Ground-state bootstrap of three planar rotors with antiferromagnetic coupling

The angles φⱼ have period 2π, and nⱼ = −i ∂/∂φⱼ has no cut-off. H = n₁² + n₂² + 0.5n₃² + V, with
  V = 6 cos(φ₁ − φ₃) + 6 cos(φ₁ − φ₂) + 6 cos(φ₂ − φ₃) − 6 cos 3φ₁ − 6 cos 3φ₂ − 6 cos 3φ₃.
Bound the ground energy E₀ on both sides.

Bounds are rounded outwards (lower ones down, upper ones up). Gaps and growth factors come from the printed numbers.

The ground state is invariant under (φ₁, φ₂, φ₃) → (−φ₁, −φ₂, −φ₃) and (φ₁, φ₂) → (φ₂, φ₁). For an angle θ, write i[H, θ] = 2κm with [θ, m] = i, and V′ = i[m, V]. The stationarity of m sin tθ is the recursion 2κt⟨m cos tθ m⟩ = ⟨V′ sin tθ⟩ − ½κt³⟨cos tθ⟩. For instance, at t = 1:
  θ = 3φ₁: κ = 9, m = (1/3)n₁, V′ = −2 sin(φ₁ − φ₃) − 2 sin(φ₁ − φ₂) + 6 sin 3φ₁
    ⟨m cos θ m⟩ = (6 − 9⟨cos 3φ₁⟩ − 2⟨cos(2φ₁ + φ₂)⟩ − 2⟨cos(2φ₁ + φ₃)⟩ + 2⟨cos(4φ₁ − φ₃)⟩ + 2⟨cos(4φ₁ − φ₂)⟩ − 6⟨cos 6φ₁⟩)/36
  θ = φ₁ − φ₃: κ = 1.5, m = (2n₁ − n₃)/3, V′ = −6 sin(φ₁ − φ₃) − 4 sin(φ₁ − φ₂) − 2 sin(φ₂ − φ₃) + 12 sin 3φ₁ − 6 sin 3φ₃
    ⟨m cos θ m⟩ = (−12 − 3⟨cos(φ₁ − φ₃)⟩ − 4⟨cos(φ₁ − φ₂)⟩ − 8⟨cos(φ₂ − φ₃)⟩ + 24⟨cos(2φ₁ + φ₃)⟩ + 12⟨cos(φ₁ + 2φ₃)⟩ + 12⟨cos(2φ₁ − 2φ₃)⟩ + 8⟨cos(2φ₁ − φ₂ − φ₃)⟩ + 4⟨cos(φ₁ + φ₂ − 2φ₃)⟩ − 24⟨cos(4φ₁ − φ₃)⟩ − 12⟨cos(φ₁ − 4φ₃)⟩)/12

For a real periodic F, H is the local energy ε = (H exp F)/exp F plus a positive form in the operators ∂ⱼ − ∂ⱼF. Take
  F = −0.4 cos(φ₁ − φ₃) − 0.4 cos(φ₁ − φ₂) − 0.4 cos(φ₂ − φ₃) + 0.4 cos 3φ₁ + 0.4 cos 3φ₂ + 0.7 cos 3φ₃
  ∂₁F = 0.4 sin(φ₁ − φ₃) + 0.4 sin(φ₁ − φ₂) − 1.2 sin 3φ₁
  ∂₂F = −0.4 sin(φ₁ − φ₂) + 0.4 sin(φ₂ − φ₃) − 1.2 sin 3φ₂
  ∂₃F = −0.4 sin(φ₁ − φ₃) − 0.4 sin(φ₂ − φ₃) − 2.1 sin 3φ₃
  ε = −2.9425 + 5.24 cos(φ₁ − φ₃) + 5.12 cos(φ₁ − φ₂) + 5.24 cos(φ₂ − φ₃) − 2.4 cos 3φ₁ + 0.48 cos(2φ₁ + φ₂) + 0.48 cos(2φ₁ + φ₃) + 0.48 cos(φ₁ + 2φ₂) + 0.42 cos(φ₁ + 2φ₃) − 2.4 cos 3φ₂ + 0.48 cos(2φ₂ + φ₃) + 0.42 cos(φ₂ + 2φ₃) − 2.85 cos 3φ₃ + 0.12 cos(2φ₁ − 2φ₃) + 0.16 cos(2φ₁ − φ₂ − φ₃) + 0.16 cos(2φ₁ − 2φ₂) + 0.08 cos(φ₁ + φ₂ − 2φ₃) + 0.16 cos(φ₁ − 2φ₂ + φ₃) + 0.12 cos(2φ₂ − 2φ₃) − 0.48 cos(4φ₁ − φ₃) − 0.48 cos(4φ₁ − φ₂) − 0.42 cos(φ₁ − 4φ₃) − 0.48 cos(φ₁ − 4φ₂) − 0.48 cos(4φ₂ − φ₃) − 0.42 cos(φ₂ − 4φ₃) + 0.72 cos 6φ₁ + 0.72 cos 6φ₂ + 1.1025 cos 6φ₃
A sum of squares proves ε ≥ −16.1, so E₀ ≥ −16.1.

At level L, an operator O combines products of up to L of V's exponentials, and of up to L − 1 with one nⱼ. Every state has ⟨O†O⟩ ≥ 0, and the ground state is stationary and has ⟨O†[H, O]⟩ ≥ 0 too. The least and greatest ⟨H⟩ that they allow bound E₀, by exactly checked semidefinite duals. The gap is from the lower bound to the best trial energy, relative to the zero-point energy, E₀ − min V ≈ 13.4.

L | operators | lower, from ⟨O†O⟩ alone | lower | upper | gap | seconds
1 | 16 | −16.2 | −15.5 | none | 0.14 | 0.2
2 | 118 | −13.740 | −13.697 | 3.1 | 0.0039 | 28

Trial states give E₀ ≤ −13.616 (a product state) and E₀ ≤ −13.645 (all |nⱼ| ≤ 13). With constraints left out at level 2:

restriction | lower | distance from the best trial energy grows by
⟨O†[H, O]⟩ ≥ 0 only at level 1, stationarity kept | −13.731 | ×1.7
no new operator uses φ₁ − φ₃ or φ₂ − φ₃ | −13.88 | ×4.5
no new operator uses 3φ₃ | −13.83 | ×3.6

The constraints bound other means too. The last two columns are uncertified.

mean of | certified at level 2, with ⟨H⟩ ≤ the trial energy | an optimum of ⟨O†O⟩ ≥ 0 at level 1 | product state
cos(φ₁ − φ₂) | [−0.454, −0.409] | −0.40 | −0.44
cos(φ₁ − φ₃) | [−0.466, −0.443] | −0.50 | −0.46
cos 3φ₁ | [0.578, 0.601] | 0.62 | 0.59
n₁² | [1.99, 2.16] | 1.38 | 2.11

The harmonic approximation min V + ½Σω, with min V ≈ −27 and ω ≈ 7.70, 10.71, 11.22, gives −12.185, which is provably too high.